A quantum dot of 24 unit cubes in two layers

Layer 1:
· A B · · ·
· C D E F G
H I J K · ·
L · · · · ·

Layer 2:
· M N · O ·
· P Q R S T
· U V W X ·
· · · · · ·

Layers are stacked along z, with x to the right and y up the page. Bound the lowest eigenvalue λ of the continuum −∇² in the union of A to X, with ψ = 0 on its surface. Where is the coarse lower bound's slack?

Bounds are rounded outwards (lower ones down, upper ones up). Gaps come from the printed bounds.

Enlarging the dot lowers λ, so the enclosing 6×4×2 box gives λ ≥ π²(1/36 + 1/16 + 1/4) ≥ 3.358. The ball of the same volume 24, with a radius just under 1.7895, lies lower too (Faber–Krahn), so λ ≥ π²/1.7895² ≥ 3.082. Along a wall-to-wall chord of length ℓ, the kinetic energy is at least π²/ℓ² per unit probability. Summed over the axis-parallel chords through a point, 1/ℓ² is 1/25 + 1/9 + 1/4 = 361/900 in C, D, P, Q and S; 1/16 + 1/9 + 1/4 = 61/144 in I, J, U and V; 1/25 + 1/4 + 1/4 = 27/50 in E and R; 1/16 + 1/4 + 1/4 = 9/16 in K and W; 1/9 + 1/4 + 1/4 = 11/18 in A, B, M and N; 1/16 + 1/9 + 1 = 169/144 in X; and no less in F, G, H, L, O and T. So λ ≥ 361π²/900 ≥ 3.958.

A plane section, which costs at least its own lowest level (certified separately), can replace two of the chords. Each cube then pays for its section and for the chord normal to it.

normal | sections and their lower bounds | a cheapest cube | λ ≥
x | ACIMPU, BDJNQV 3.56; EKRW 4.93; FOSX 8.10; GT, HL 12.33 | C: 3.56 + π²/25 | 3.95
y | CDEFGPQRST 2.86; HIJKUVWX 3.43; ABMN 4.93; L, O 19.73 | C: 2.86 + π²/9 | 3.95
z | MNOPQRSTUVWX 2.50; ABCDEFGHIJKL 2.64 | M: 2.50 + π²/4 | 4.96

The inscribed 2×3×2 box ABCDIJMNPQUV gives λ ≤ 11π²/18 ≤ 6.032. A better trial state mixes the normalized ground states of three boxes, each extended by zero: u₁ on ABCDIJMNPQUV (2×3×2, level 6.032), u₂ on CDEIJKPQRUVW (3×2×2, level 6.032) and u₃ on CDEFGPQRST (5×1×2, level 12.74). Where they overlap, (∫uᵢuⱼ, ∫∇uᵢ·∇uⱼ) is (0.656, 3.06) for u₁u₂; (0.326, 1.30) for u₁u₃; (0.439, 2.35) for u₂u₃. These are rounded to the safe side, and ψ = 10u₁ + 10u₂ + u₃ has ∫ψ² ≥ 347.5 and ∫|∇ψ|² ≤ 1904.14, so λ ≤ 5.480.

Hersch's method gives each shared face its own number p, and adds p∫ψ² over that face to the energy on one side and −p∫ψ² on the other, which changes nothing in total. Each cube then separates into intervals with these Robin coefficients at their ends (∞ at walls), and λ is at least the lowest cube's level. The table gives each interval's two coefficients and its ground state, with rounded constants and coordinates measured within the cube, and adds up the exact levels, each rounded down.

cube | x ends: ground state | y | z | level ≥
A | (∞, −0.42): sin(1.25x) | (−0.65, ∞): sin(0.990(1−y)) | (∞, −0.01): sin(1.56z) | 1.55 + 0.97 + 2.44 = 4.96
B | (0.42, ∞): sin(1.80(1−x)) | (−1.23, ∞): sinh(0.850(1−y)) | (∞, 0): sin(πz/2) | 3.24 − 0.73 + 2.46 = 4.97
C | (∞, −0.41): sin(1.26x) | (0.35, 0.65): cos(0.952y − 0.35) | (∞, 0.02): sin(1.58z) | 1.57 + 0.90 + 2.50 = 4.97
D | (0.41, 0.98): cos(1.09x − 0.36) | (0.39, 1.23): cos(1.15y − 0.33) | (∞, 0): sin(πz/2) | 1.19 + 1.31 + 2.46 = 4.96
E | (−0.98, 2.2): sinh(0.821(1−x) + 0.39) | (0.49, ∞): sin(1.83(1−y)) | (∞, −0.08): sin(1.52z) | −0.68 + 3.35 + 2.30 = 4.97
F | (−2.2, 2.14): cosh(2.20(1−x) + 2.1) | (∞, ∞): sin(πy) | (∞, −1.01): sinh(0.173z) | −4.85 + 9.86 − 0.04 = 4.97
G | (−2.14, ∞): sinh(2.07(1−x)) | (∞, ∞): sin(πy) | (∞, −1.18): sinh(0.748z) | −4.30 + 9.86 − 0.56 = 5.00
H | (∞, −3.38): sinh(3.37x) | (3.84, ∞): sin(2.55(1−y)) | (∞, ∞): sin(πz) | −11.38 + 6.52 + 9.86 = 5.00
I | (3.38, −0.54): sin(0.716x + 0.21) | (∞, −0.35): sin(1.31y) | (∞, 0.15): sin(1.66z) | 0.51 + 1.71 + 2.75 = 4.97
J | (0.54, 0.42): cos(0.941x − 0.52) | (∞, −0.39): sin(1.27y) | (∞, 0): sin(πz/2) | 0.88 + 1.62 + 2.46 = 4.96
K | (−0.42, ∞): sin(1.25(1−x)) | (∞, −0.49): sin(1.18y) | (∞, −0.2): sin(1.43z) | 1.55 + 1.38 + 2.05 = 4.98
L | (∞, ∞): sin(πx) | (∞, −3.84): sinh(3.84y) | (∞, ∞): sin(πz) | 9.86 − 14.72 + 9.86 = 5.00
M | (∞, −0.41): sin(1.26x) | (−0.67, ∞): sin(0.963(1−y)) | (0.01, ∞): sin(1.58(1−z)) | 1.57 + 0.92 + 2.48 = 4.97
N | (0.41, ∞): sin(1.80(1−x)) | (−1.22, ∞): sinh(0.831(1−y)) | (0, ∞): cos(πz/2) | 3.22 − 0.69 + 2.46 = 4.99
O | (∞, ∞): sin(πx) | (−3.84, ∞): sinh(3.84(1−y)) | (∞, ∞): sin(πz) | 9.86 − 14.72 + 9.86 = 5.00
P | (∞, −0.43): sin(1.24x) | (0.46, 0.67): cos(1.01y − 0.43) | (−0.02, ∞): sin(1.56(1−z)) | 1.52 + 1.02 + 2.42 = 4.96
Q | (0.43, 0.96): cos(1.09x − 0.37) | (0.39, 1.22): cos(1.15y − 0.33) | (0, ∞): cos(πz/2) | 1.19 + 1.31 + 2.46 = 4.96
R | (−0.96, 1.41): sinh(0.889(1−x) + 0.74) | (0.37, ∞): sin(1.78(1−y)) | (0.08, ∞): sin(1.62(1−z)) | −0.80 + 3.15 + 2.62 = 4.97
S | (−1.41, 3.05): sinh(1.34(1−x) + 0.47) | (0.8, 3.84): sin(1.63(1−y) + 0.40) | (1.01, ∞): sin(2.03(1−z)) | −1.79 + 2.64 + 4.12 = 4.97
T | (−3.05, ∞): sinh(3.04(1−x)) | (∞, ∞): sin(πy) | (1.18, ∞): sin(2.09(1−z)) | −9.22 + 9.86 + 4.34 = 4.98
U | (∞, −0.49): sin(1.18x) | (∞, −0.46): sin(1.21y) | (−0.15, ∞): sin(1.47(1−z)) | 1.38 + 1.45 + 2.15 = 4.98
V | (0.49, 0.48): cos(0.947x − 0.48) | (∞, −0.39): sin(1.27y) | (0, ∞): cos(πz/2) | 0.89 + 1.62 + 2.46 = 4.97
W | (−0.48, 2.38): sin(0.677(1−x) + 0.28) | (∞, −0.37): sin(1.29y) | (0.2, ∞): sin(1.69(1−z)) | 0.45 + 1.66 + 2.85 = 4.96
X | (−2.38, ∞): sinh(2.34(1−x)) | (∞, −0.8): sin(0.759y) | (∞, ∞): sin(πz) | −5.46 + 0.57 + 9.86 = 4.97

Hence λ ≥ 4.96, set by A, D, J, P, Q and W, which equals the planes' 4.96. Subdividing tightens this. Each row below uses the optimal p on its grid for the lower bound, and Rayleigh–Ritz with piecewise triquadratic functions for the upper one. Graded parts grow as 1:3:5 from both ends.

parts per side | numbers p | functions | lower | upper | gap/upper | time
1 | 39 | 85 | 4.98 | 5.19 | 4.0% | 20 ms
2 equal | 444 | 1059 | 5.043 | 5.140 | 1.9% | 80 ms
4 equal | 4080 | 10279 | 5.085 | 5.130 | 0.88% | 1.3 s
4 graded | 4080 | 10279 | 5.094 | 5.127 | 0.64% | 1.3 s
6 graded | 14364 | 36875 | 5.108 | 5.126 | 0.35% | 14 s

With undivided cubes, the best p makes all 24 levels equal, and their Lagrange multipliers act as probabilities. On the best trial state the 24 inequalities have a total slack of 5.126 − 4.98 ≈ 0.15. The shares, uncertified, are:

cube | multiplier | trial probability | slack
Q | 17.9% | 17.9% | 28.3%
D | 17.9% | 17.9% | 27.8%
V | 8.1% | 8.8% | 0.6%
J | 8.1% | 8.7% | 1.3%
C | 7.5% | 8.2% | 0.6%
P | 7.4% | 8.2% | 0.5%
R | 4.9% | 4.1% | 5.2%
E | 4.5% | 3.8% | 7.4%
I | 3.1% | 3.4% | 7.4%
U | 2.8% | 3.2% | 0.3%
W | 3.6% | 3.0% | 5.3%
B, N (each) | 3.0% | 2.8% | 3.8%
K | 3.1% | 2.7% | 1.6%
A | 2.1% | 2.1% | 0.3%
M | 2.1% | 2.0% | 0.3%
S | 0.4% | 0.2% | 2.2%
F, X (each) | 0.2% | 0.1% | 1.0%
H | 0.1% | <0.1% | 1.2%
the other four together | <0.1% | <0.1% | 0.1%